How low can the lattice energy of rigid-ion CaBeO₂ be, over all crystal structures?

Ions are modelled as classical hard spheres with central point charges: Ca²⁺ of radius 1 Å, Be²⁺ of radius 0.35 Å and O²⁻ of radius 1.4 Å. Two ions that don't overlap have the energy Z_i Z_j/r, with r in Å, so the unit is e²/(4πε₀ Å), about 14.4 eV. The radii only define a model, which needn't reproduce a real compound. Bound E₀, the infimum of the Ewald energy per formula unit over all periodic arrangements with the composition CaBeO₂, at any density and with any cell.

Bounds are rounded outwards (lower ones down, upper ones up), and the separate crystals' energies up. Gaps come from the printed bounds, as does the final percentage saved, which is rounded up.

Onsager spreads each charge over its ion's surface. By Newton's theorem no pair energy changes, and the total with the self-energies Z²/(2R) is a nonnegative field energy. So E₀ ≥ −(4/1 + 4/0.35 + 8/1.4)/2 ≈ −(4 + 11.4286 + 5.7143)/2 ≥ −10.58. Shells of like sign may overlap, since that only lowers their repulsion. So the cations' shells can grow by δ if the anions' shrink by δ. The best δ solves 4/(1 + δ)² + 4/(0.35 + δ)² = 8/(1.4 − δ)², and δ = 0.43 gives E₀ ≥ −(4/1.43 + 4/0.78 + 8/0.97)/2 ≈ −(2.7972 + 5.1282 + 8.2474)/2 ≥ −8.09.

The contact distances are Ca–Ca 2, Ca–Be 1.35, Ca–O 2.4, Be–Be 0.7, Be–O 1.75, O–O 2.8, and the radius ratios are 0.71 and 0.25. Each structure type (or its antitype) below has its free parameters tuned within a range and is shrunk until ions touch. Only the nearest shells are listed.
type | O around Ca | O around Be | touching, to 0.5% | volume (Å³) | E, at most
chalcopyrite (c/a = 1.5) | 4 at 2.40, 4 at 3.37 | 4 at 1.88, 4 at 3.69 | Ca–O | 55.2 | −6.228
γ-LiFeO₂ (c/a = 1.8) | 4 at 2.40, 2 at 2.47 | 2 at 1.81, 4 at 2.40 | Ca–O, O–O | 48.4 | −6.199
α-NaFeO₂ (c/a = 5.77) | 6 at 2.40, 6 at 3.79 | 6 at 2.03, 6 at 3.57 | Ca–O | 42.1 | −6.187
The first is I-42d with a = 5.281 and c/a = 1.5, Ca at (0, 0, 0), Be at (0, 0, 1/2), O at (0.33, 1/4, 1/8). Separate crystals, CaO (rock salt type, −2.9126) + BeO (wurtzite type, −3.7539), give −6.666, which is lower.
The chalcopyrite type lies 1.862 above the better smearing bound. No shells overlap in it, so all of that is field energy.

More generally, replace each pair energy by a smooth h_ij(r) that is no larger beyond contact. If the matrix of Fourier transforms ĥ_ij(k) is positive semidefinite, the sum of h over all pairs and self-pairs is a sum of squares over k, so E₀ ≥ −[h_CaCa(0) + h_BeBe(0) + 2h_OO(0)]/2. A semidefinite program takes h_ij as a Gaussian-smoothed pair energy plus a polynomial in r² times a Gaussian, and interval arithmetic verifies it. Its dual is the relaxed optimum, a set of neighbour shells (uncertified, and counted only above 0.02 neighbours) that no crystal need have. Gaps are relative to the best lattice energy found.
method | O touching Ca | O touching Be | h_CaCa(0), h_BeBe(0), h_OO(0) | lower bound | gap | seconds (per Gaussian width)
ionic radii | – | – | 4.000, 11.429, 2.857 | −10.58 | 59% | –
shifted radii | – | – | 2.797, 5.128, 4.124 | −8.09 | 21% | –
degree 3 | 6.23 | 7.07 | 2.3833, 3.8553, 4.1382 | −7.258 | 8.9% | 1.4
degree 7 | 5.21 | 6.39 | 2.31521, 3.75122, 3.99885 | −7.033 | 5.5% | 2.0
degree 15 | 4.99 | 6.42 | 2.302, 3.727, 4.003 | −7.018 | 5.3% | 6.2
degree 23 | 5 | 6.41 | 2.302, 3.727, 4.002 | −7.017 | 5.3% | 8.8
So −7.017 ≤ E₀ ≤ −6.666.

nearest shells | relaxed optimum | chalcopyrite type
Ca around Ca | 6.92 at 3.70, 2.25 at 4.73 | 4 at 3.30, 4 at 5.28
Be around Ca | 3.66 at 3.03, 11.6 at 4.99 | 4 at 3.30, 4 at 3.73
O around Ca | 5 at 2.40, 5.51 at 3.93 | 4 at 2.40, 4 at 3.37
Be around Be | 8.69 at 2.38, 5.75 at 3.16 | 4 at 3.30, 4 at 5.28
O around Be | 6.41 at 1.75, 13.3 at 3.19 | 4 at 1.88, 4 at 3.69
O around O | 12.5 at 2.80, 14.5 at 4.43 | 4 at 3.00, 2 at 3.19
Without the hard cores between like charges, the bound falls to −7.240, and the optimum has O–O pairs at 2.50.

So forming CaBeO₂ from the separate crystals above can save at most 5.3% of their lattice energy.